Contact forces on a line: energy bounds for AAB, AAAB, AAAAB and AAAAAB with masses 1 : 6

Particles on a continuous line, at zero total momentum, have H = Σpᵢ²/2mᵢ − Σgᵢⱼ δ(xᵢ − xⱼ), with ħ = 1, masses m_A = 1 and m_B = 6, and couplings g_AA = 3 and g_AB = 1. Like particles are bosons. Bound the bottom E of the spectrum of AAB, AAAB, AAAAB and AAAAAB, and test its stability.

Bounds given as decimals are rounded outwards (lower ones down, upper ones up), and decimal values of ε down. Percentages come from the printed numbers.

Pairs. If the kinetic energy is shared out as Σaᵢⱼpᵢⱼ², with pᵢⱼ conjugate to xᵢ − xⱼ, each attractive pair contributes at least −g²/4a. With μ the reduced mass, the naive a = 1/[2μ(N − 1)], for N particles, drops the pairs' overall motion, and Hall and Post's a = (mᵢ + mⱼ)/(2μΣm) does not. Their optimized version also mixes spectators' momenta into each pᵢⱼ (particles are numbered alphabetically). Percentages are gaps to the best upper bound, relative to its size.
For AAB, the attractive pairs AA and AB get a = (1/2, 7/24) and E ≥ −9/2 + 2 × (−6/7) = −87/14 (59%), or a = (1/4, 49/96) and E ≥ −9 + 2 × (−24/49) = −489/49 (155%). With p₁₂ = (p₁ − p₂)/2 and p₁₃ = (p₁ − p₃)/2, the shares can be a = (0.85185, 0.29629), rounded down, and E ≥ −4.329 (11%).
For AAAB, the attractive pairs AA and AB get a = (1/3, 7/36) and E ≥ 3 × (−27/4) + 3 × (−9/7) = −675/28 (90%), or a = (2/9, 49/108) and E ≥ 3 × (−81/8) + 3 × (−27/49) ≥ −32.03 (152%). With p₁₂ = (p₁ − p₂)/2 and p₁₄ = (p₁ − p₄)/2, the shares can be a = (0.6041, 0.1875), rounded down, and E ≥ −15.18 (19%).
For AAAAB, the attractive pairs AA and AB get a = (1/4, 7/48) and E ≥ 6 × (−9) + 4 × (−12/7) = −426/7 (109%), or a = (1/5, 49/120) and E ≥ 6 × (−45/4) + 4 × (−30/49) = −6855/98 (140%). With p₁₂ = (p₁ − p₂)/2 and p₁₅ = (p₁ − p₅)/2 − (1/24)(p₂ + p₃ + p₄), the shares can be a = (0.4566, 0.1477), rounded down, and E ≥ −36.34 (25%).
For AAAAAB, the attractive pairs AA and AB get a = (1/5, 7/60) and E ≥ 10 × (−45/4) + 5 × (−15/7) = −1725/14 (122%), or a = (2/11, 49/132) and E ≥ 10 × (−99/8) + 5 × (−33/49) ≥ −127.12 (129%). With p₁₂ = (p₁ − p₂)/2 and p₁₆ = (p₁ − p₆)/2 − (1/18)(p₂ + p₃ + p₄ + p₅), the shares can be a = (0.37066, 0.11880), rounded down, and E ≥ −71.23 (28%).

Orderings. Cut space into the orderings of the particles, and split each contact's g into shares y and y′ for the two orderings that meet there. In one ordering, give the particles numbers u that step up by y from left to right. Completing the squares |∂ᵢΨ + 2mᵢuᵢΨ|², with Σmu shifted to 0, absorbs those shares and leaves the energy ε = −2[Σmu² − (Σmu)²/Σm], so E ≥ min ε. One choice is y = g/2. Another is Barta's, 2mᵢuᵢ = −∂ᵢ ln ψ for ψ = exp(−Σκᵢⱼ|xᵢ − xⱼ|) with κ = μg, and then ε is ψ's local energy. Mirror images are counted together.
For AAB, κ = 3/2 (AA) and 6/7 (AB).
ordering | ε for y = g/2 | 2mu from ψ | its ε
AAB | −111/16 | −33/14, 9/14, 12/7 | −3.230
ABA | −1 | −33/14, 0, 33/14 | −5.557
Halving is limited by AAB, where u = (0, 3/2, 2) and E ≥ −2[105/4 − (27/2)²/8] = −111/16 (78%). Barta's choice is limited by ABA, and gives E ≥ −5.557 (42%).
For AAAB, κ = 3/2 (AA) and 6/7 (AB).
ordering | ε for y = g/2 | 2mu from ψ | its ε
AAAB | −25 | −27/7, −6/7, 15/7, 18/7 | −522/49
AABA | −73/9 | −27/7, −6/7, 6/7, 27/7 | −750/49
Halving is limited by AAAB, where u = (0, 3/2, 3, 7/2) and E ≥ −2[339/4 − (51/2)²/9] = −25 (97%). Barta's choice is limited by AABA, and gives E ≥ −750/49 (20%).
For AAAAB, κ = 3/2 (AA) and 6/7 (AB).
ordering | ε for y = g/2 | 2mu from ψ | its ε
AAAAB | −294/5 | −75/14, −33/14, 9/14, 51/14, 24/7 | −2445/98
AAABA | −549/20 | −75/14, −33/14, 9/14, 12/7, 75/14 | −447/14
AABAA | −17 | −75/14, −33/14, 0, 33/14, 75/14 | −3357/98
Halving is limited by AAAAB, where u = (0, 3/2, 3, 9/2, 5) and E ≥ −2[363/2 − 39²/10] = −294/5 (102%). Barta's choice is limited by AABAA, and gives E ≥ −3357/98 (18%).
For AAAAAB, κ = 3/2 (AA) and 6/7 (AB).
ordering | ε for y = g/2 | 2mu from ψ | its ε
AAAAAB | −1230/11 | −48/7, −27/7, −6/7, 15/7, 36/7, 30/7 | −2370/49
AAAABA | −698/11 | −48/7, −27/7, −6/7, 15/7, 18/7, 48/7 | −2826/49
AAABAA | −432/11 | −48/7, −27/7, −6/7, 6/7, 27/7, 48/7 | −3054/49
Halving is limited by AAAAAB, where u = (0, 3/2, 3, 9/2, 6, 13/2) and E ≥ −2[321 − 54²/11] = −1230/11 (102%). Barta's choice is limited by AAABAA, and gives E ≥ −3054/49 (12%).

Best shares. Maximizing min ε, with y + y′ ≥ g at each contact, is a convex problem, whose solution is rounded here. The last column compares its multipliers with the orderings' probabilities in the best one-term trial state, each rounded so that they add up to 1. For AAB:
ordering | y | ε | probability
AAB | 1.5, 0.01 | −3.983 | 0.637 / 0.706
ABA | 0.99, 0.99 | −3.921 | 0.363 / 0.294
So E ≥ −3.983, and with six decimals in y, E ≥ −3.961 (1.4%, 0.04 s).
For AAAB:
ordering | y | ε | probability
AAAB | 1.5, 1.5, −0.52 | −12.85 | 0.452 / 0.528
AABA | 1.5, 0.5, 1.52 | −12.91 | 0.548 / 0.472
So E ≥ −12.91, and with six decimals in y, E ≥ −12.88 (1.3%, 0.01 s).
For AAAAB:
ordering | y | ε | probability
AAAAB | 1.5, 1.5, 1.5, −1.05 | −29.42 | 0.341 / 0.426
AAABA | 1.5, 1.5, −0.02, 2.05 | −29.41 | 0.431 / 0.386
AABAA | 1.5, 1.02, 1.02, 1.5 | −29.57 | 0.228 / 0.188
So E ≥ −29.57, and with six decimals in y, E ≥ −29.45 (1.1%, 0.02 s).
For AAAAAB:
ordering | y | ε | probability
AAAAAB | 1.5, 1.5, 1.5, 1.5, −1.59 | −55.85 | 0.269 / 0.347
AAAABA | 1.5, 1.5, 1.5, −0.54, 2.59 | −56.03 | 0.350 / 0.327
AAABAA | 1.5, 1.5, 0.5, 1.54, 1.5 | −55.86 | 0.381 / 0.326
So E ≥ −56.03, and with six decimals in y, E ≥ −55.92 (0.85%, 0.02 s).

Upper bounds. The state exp(−Σ c × gap between neighbours) is continuous if each rate c depends only on the two groups that the gap separates, and an ordering then has weight Π1/c, as does its mirror image.
For AAB, ψ has c = 33/14 (A|AB) and 12/7 (B|AA), and the weighted mean of its unrounded ε gives E ≤ −77/20. Rates (2.4, 2) give −3.887, and a sum of six such terms gives −3.907 (0.2 s).
For AAAB, ψ has c = 27/7 (A|AAB), 18/7 (B|AAA) and 33/7 (AA|AB), and the weighted mean of its ε gives E ≤ −438/35. Rates (3.8, 3.4, 5) give −12.67, and a sum of six such terms gives −12.72 (1 s).
For AAAAB, ψ has c = 75/14 (A|AAAB), 24/7 (B|AAAA), 54/7 (AA|AAB) and 99/14 (AB|AAA), and the weighted mean of its ε gives E ≤ −2007/70. Rates (5.3, 4.8, 7.9, 7.7) give −29.07, and a sum of six such terms gives −29.14 (0.7 s).
For AAAAAB, ψ has c = 48/7 (A|AAAAB), 30/7 (B|AAAAA), 75/7 (AA|AAAB), 66/7 (AB|AAAA) and 81/7 (AAA|AAB), and the weighted mean of its ε gives E ≤ −382/7. Rates (6.8, 6.4, 11, 11, 12) give −55.18, and a sum of six such terms gives −55.45 (4.2 s).

Result. The same method bounds the fragments, whose energies are the break-up thresholds. For AAB, −3.961 ≤ E ≤ −3.907. The thresholds obey E(AA) ≥ −9/4 and E(AB) ≥ −3/7, so AAB is stable by at least 1.6. For AAAB, −12.88 ≤ E ≤ −12.72. The thresholds obey E(AAA) ≥ −9.00, E(AAB) ≥ −3.97 and E(AB) + E(AA) ≥ −2.68, so AAAB is stable by at least 3.7. For AAAAB, −29.45 ≤ E ≤ −29.14. The thresholds obey E(AAAA) ≥ −22.50, E(AAAB) ≥ −12.88, E(AAA) + E(AB) ≥ −9.43 and E(AAB) + E(AA) ≥ −6.22, so AAAAB is stable by at least 6.6. For AAAAAB, −55.92 ≤ E ≤ −55.45. The thresholds obey E(AAAAA) ≥ −45.00, E(AAAAB) ≥ −29.45, E(AAAA) + E(AB) ≥ −22.93 and E(AAAB) + E(AA) ≥ −15.13, and the rest are no lower than the last, so AAAAAB is stable by at least 10.